Masses 1, 1, 4 and 4 with charges 1, 1, 2 and 3 in a 3D trap, at coupling 0.2

In the 3D continuum (ħ = 1), with no exchange symmetry imposed,
H = p₁²/2 + p₂²/2 + p₃²/8 + p₄²/8 + r₁²/2 + r₂²/2 + r₃² + 3r₄²/2 + 0.2/r₁₂ + 0.4/r₁₃ + 0.6/r₁₄ + 0.4/r₂₃ + 0.6/r₂₄ + 1.2/r₃₄.
Bound the lowest energy E.

Final and intermediate bounds are rounded outwards (lower ones down, upper ones up), with their coefficients rounded in the safe direction. Gaps come from the printed bounds.

1. No repulsion. Dropping the positive repulsion leaves independent oscillators, so E ≥ (3/2)(1 + 1 + √2/2 + √3/2) ≥ 5.359.

2. Tangents. By convexity in r², g/r ≥ 3g/(2d) − gr²/(2d³):
d = 2: 0.2/r₁₂ ≥ 0.15 − 0.025r₁₂²/2
d = 1.6: 0.4/r₁₃ ≥ 0.375 − 0.098r₁₃²/2
d = 1.6: 0.6/r₁₄ ≥ 0.5625 − 0.147r₁₄²/2
d = 1.6: 0.4/r₂₃ ≥ 0.375 − 0.098r₂₃²/2
d = 1.6: 0.6/r₂₄ ≥ 0.5625 − 0.147r₂₄²/2
d = 1.2: 1.2/r₃₄ ≥ 1.5 − 0.695r₃₄²/2
The potential is then at least 3.525 + Σ Kᵢⱼrᵢ·rⱼ/2, with K = [0.73, 0.025, 0.098, 0.147; 0.025, 0.73, 0.098, 0.147; 0.098, 0.098, 1.109, 0.695; 0.147, 0.147, 0.695, 2.011].

3. A sum of squares. For symmetric B and the mass matrix M, Σ ‖(∇ⱼ + (Br)ⱼ)ψ‖²/(2mⱼ) ≥ 0 says that the kinetic energy plus r·BM⁻¹Br/2 is at least (3/2)Σ Bᵢᵢ/mᵢ. B = [0.84, 0.01, 0.06, 0.09; 0.01, 0.84, 0.06, 0.09; 0.06, 0.06, 2, 0.57; 0.09, 0.09, 0.57, 2.76] leaves
K − BM⁻¹B = [0.021375, 0.005275, 0.004175, −0.00015; 0.005275, 0.021375, 0.004175, −0.00015; 0.004175, 0.004175, 0.020575, 0.0059; −0.00015, −0.00015, 0.0059, 0.009175],
which is diagonally dominant, hence nonnegative. Dropping it, E ≥ 3.525 + (3/2)(0.84 + 0.84 + 2/4 + 2.76/4) = 7.83.

4. A Gaussian trial state. In exp(−r·Cr/20), ⟨pᵢ²⟩ = 0.15Cᵢᵢ, and each Cartesian component has the covariance 5C⁻¹. A component of rᵢⱼ has the variance σ² = 5(C⁻¹ᵢᵢ + C⁻¹ⱼⱼ − 2C⁻¹ᵢⱼ), and ⟨1/rᵢⱼ⟩ = √(2/π)/σ. Take C = [8, 0, 1, 1; 0, 8, 1, 1; 1, 1, 20, 6; 1, 1, 6, 27], whose leading minors are 8, 64, 1264, 31696, with C⁻¹ = [3997, 35, −168, −112; 35, 3997, −168, −112; −168, −168, 1712, −368; −112, −112, −368, 1264]/31696.
Kinetic energy: 0.075(8 + 8 + 20/4 + 27/4) ≤ 2.0813
Trap: (15/2)(3997 + 3997 + 2·1712 + 3·1264)/31696 ≤ 3.5991
Repulsion: √(12678.4/π)·(0.2/√7924 + 0.4/√6045 + 0.6/√5485 + 0.4/√6045 + 0.6/√5485 + 1.2/√3712) ≤ 3.0770
So E ≤ 2.0813 + 3.5991 + 3.0770 ≤ 8.758.

Result: 7.83 ≤ E ≤ 8.758. The gap is 27.3% of the trial energy's rise above step 1, 3.399.

Second case. With no exchange symmetry imposed,
H = p₁²/2 + p₂²/2 + p₃²/8 + p₄²/8 + r₁²/2 + r₂²/2 + r₃² + 3r₄²/2 + 0.5/r₁₂ + 1/r₁₃ + 1.5/r₁₄ + 1/r₂₃ + 1.5/r₂₄ + 3/r₃₄.

1. No repulsion. As in the last case.

2. Tangents. By convexity in r², g/r ≥ 3g/(2d) − gr²/(2d³):
d = 2: 0.5/r₁₂ ≥ 0.375 − 0.063r₁₂²/2
d = 2: 1/r₁₃ ≥ 0.75 − 0.125r₁₃²/2
d = 1.8: 1.5/r₁₄ ≥ 1.25 − 0.258r₁₄²/2
d = 2: 1/r₂₃ ≥ 0.75 − 0.125r₂₃²/2
d = 1.8: 1.5/r₂₄ ≥ 1.25 − 0.258r₂₄²/2
d = 1.5: 3/r₃₄ ≥ 3 − 0.889r₃₄²/2
The potential is then at least 7.375 + Σ Kᵢⱼrᵢ·rⱼ/2, with K = [0.554, 0.063, 0.125, 0.258; 0.063, 0.554, 0.125, 0.258; 0.125, 0.125, 0.861, 0.889; 0.258, 0.258, 0.889, 1.595].

3. A sum of squares. B = [0.73, 0.04, 0.07, 0.18; 0.04, 0.73, 0.07, 0.18; 0.07, 0.07, 1.61, 0.88; 0.18, 0.18, 0.88, 2.31] leaves
K − BM⁻¹B = [0.010175, −0.004725, 0.003325, 0.00005; −0.004725, 0.010175, 0.003325, 0.00005; 0.003325, 0.003325, 0.009575, 0.0014; 0.00005, 0.00005, 0.0014, 0.002575],
which is diagonally dominant, hence nonnegative. Dropping it, E ≥ 7.375 + (3/2)(0.73 + 0.73 + 1.61/4 + 2.31/4) = 11.035.

4. A Gaussian trial state. Take C = [7, 0, 1, 2; 0, 7, 1, 2; 1, 1, 15, 8; 2, 2, 8, 23], whose leading minors are 7, 49, 721, 13055, with C⁻¹ = [1916, 51, −49, −154; 51, 1916, −49, −154; −49, −49, 1071, −364; −154, −154, −364, 721]/13055.
Kinetic energy: 0.075(7 + 7 + 15/4 + 23/4) = 1.7625
Trap: (15/2)(1916 + 1916 + 2·1071 + 3·721)/13055 ≤ 4.6747
Repulsion: √(5222/π)·(0.5/√3730 + 1/√3085 + 1.5/√2945 + 1/√3085 + 1.5/√2945 + 3/√2520) ≤ 6.4922
So E ≤ 1.7625 + 4.6747 + 6.4922 ≤ 12.930.

Result: 11.035 ≤ E ≤ 12.930. The gap is 25.0% of the trial energy's rise above step 1, 7.571.

Third case. With no exchange symmetry imposed,
H = p₁²/2 + p₂²/2 + p₃²/8 + p₄²/8 + r₁²/2 + r₂²/2 + r₃² + 3r₄²/2 + 1/r₁₂ + 2/r₁₃ + 3/r₁₄ + 2/r₂₃ + 3/r₂₄ + 6/r₃₄.

1. No repulsion. Dropping the positive repulsion leaves independent oscillators, so E ≥ (3/2)(1 + 1 + √2/2 + √3/2) ≥ 5.35.

2. Tangents. By convexity in r², g/r ≥ 3g/(2d) − gr²/(2d³):
d = 2.4: 1/r₁₂ ≥ 0.625 − 0.073r₁₂²/2
d = 2: 2/r₁₃ ≥ 1.5 − 0.25r₁₃²/2
d = 2: 3/r₁₄ ≥ 2.25 − 0.375r₁₄²/2
d = 2: 2/r₂₃ ≥ 1.5 − 0.25r₂₃²/2
d = 2: 3/r₂₄ ≥ 2.25 − 0.375r₂₄²/2
d = 1.91: 6/r₃₄ ≥ 4.712 − 0.862r₃₄²/2
The potential is then at least 12.837 + Σ Kᵢⱼrᵢ·rⱼ/2, with K = [0.302, 0.073, 0.25, 0.375; 0.073, 0.302, 0.25, 0.375; 0.25, 0.25, 0.638, 0.862; 0.375, 0.375, 0.862, 1.388].

3. A sum of squares. B = [0.49, 0.04, 0.22, 0.32; 0.04, 0.49, 0.22, 0.32; 0.22, 0.22, 1.09, 0.96; 0.32, 0.32, 0.96, 1.93] leaves
K − BM⁻¹B = [0.0226, −0.0039, −0.00335, −0.0018; −0.0039, 0.0226, −0.00335, −0.0018; −0.00335, −0.00335, 0.013775, −0.0036; −0.0018, −0.0018, −0.0036, 0.021575],
which is diagonally dominant, hence nonnegative. Dropping it, E ≥ 12.837 + (3/2)(0.49 + 0.49 + 1.09/4 + 1.93/4) ≥ 15.43.

4. A Gaussian trial state. Take C = [5, 1, 2, 3; 1, 5, 2, 3; 2, 2, 13, 9; 3, 3, 9, 20], whose leading minors are 5, 24, 280, 3584, with C⁻¹ = [806, −90, −52, −84; −90, 806, −52, −84; −52, −52, 408, −168; −84, −84, −168, 280]/3584.
Kinetic energy: 0.075(5 + 5 + 13/4 + 20/4) ≤ 1.369
Trap: (15/2)(806 + 806 + 2·408 + 3·280)/3584 ≤ 6.839
Repulsion: √(1433.6/π)·(1/√1792 + 2/√1318 + 3/√1254 + 2/√1318 + 3/√1254 + 6/√1024) ≤ 10.484
So E ≤ 1.369 + 6.839 + 10.484 ≤ 18.70.

Result: 15.43 ≤ E ≤ 18.70. The gap is 24.5% of the trial energy's rise above step 1, 13.35.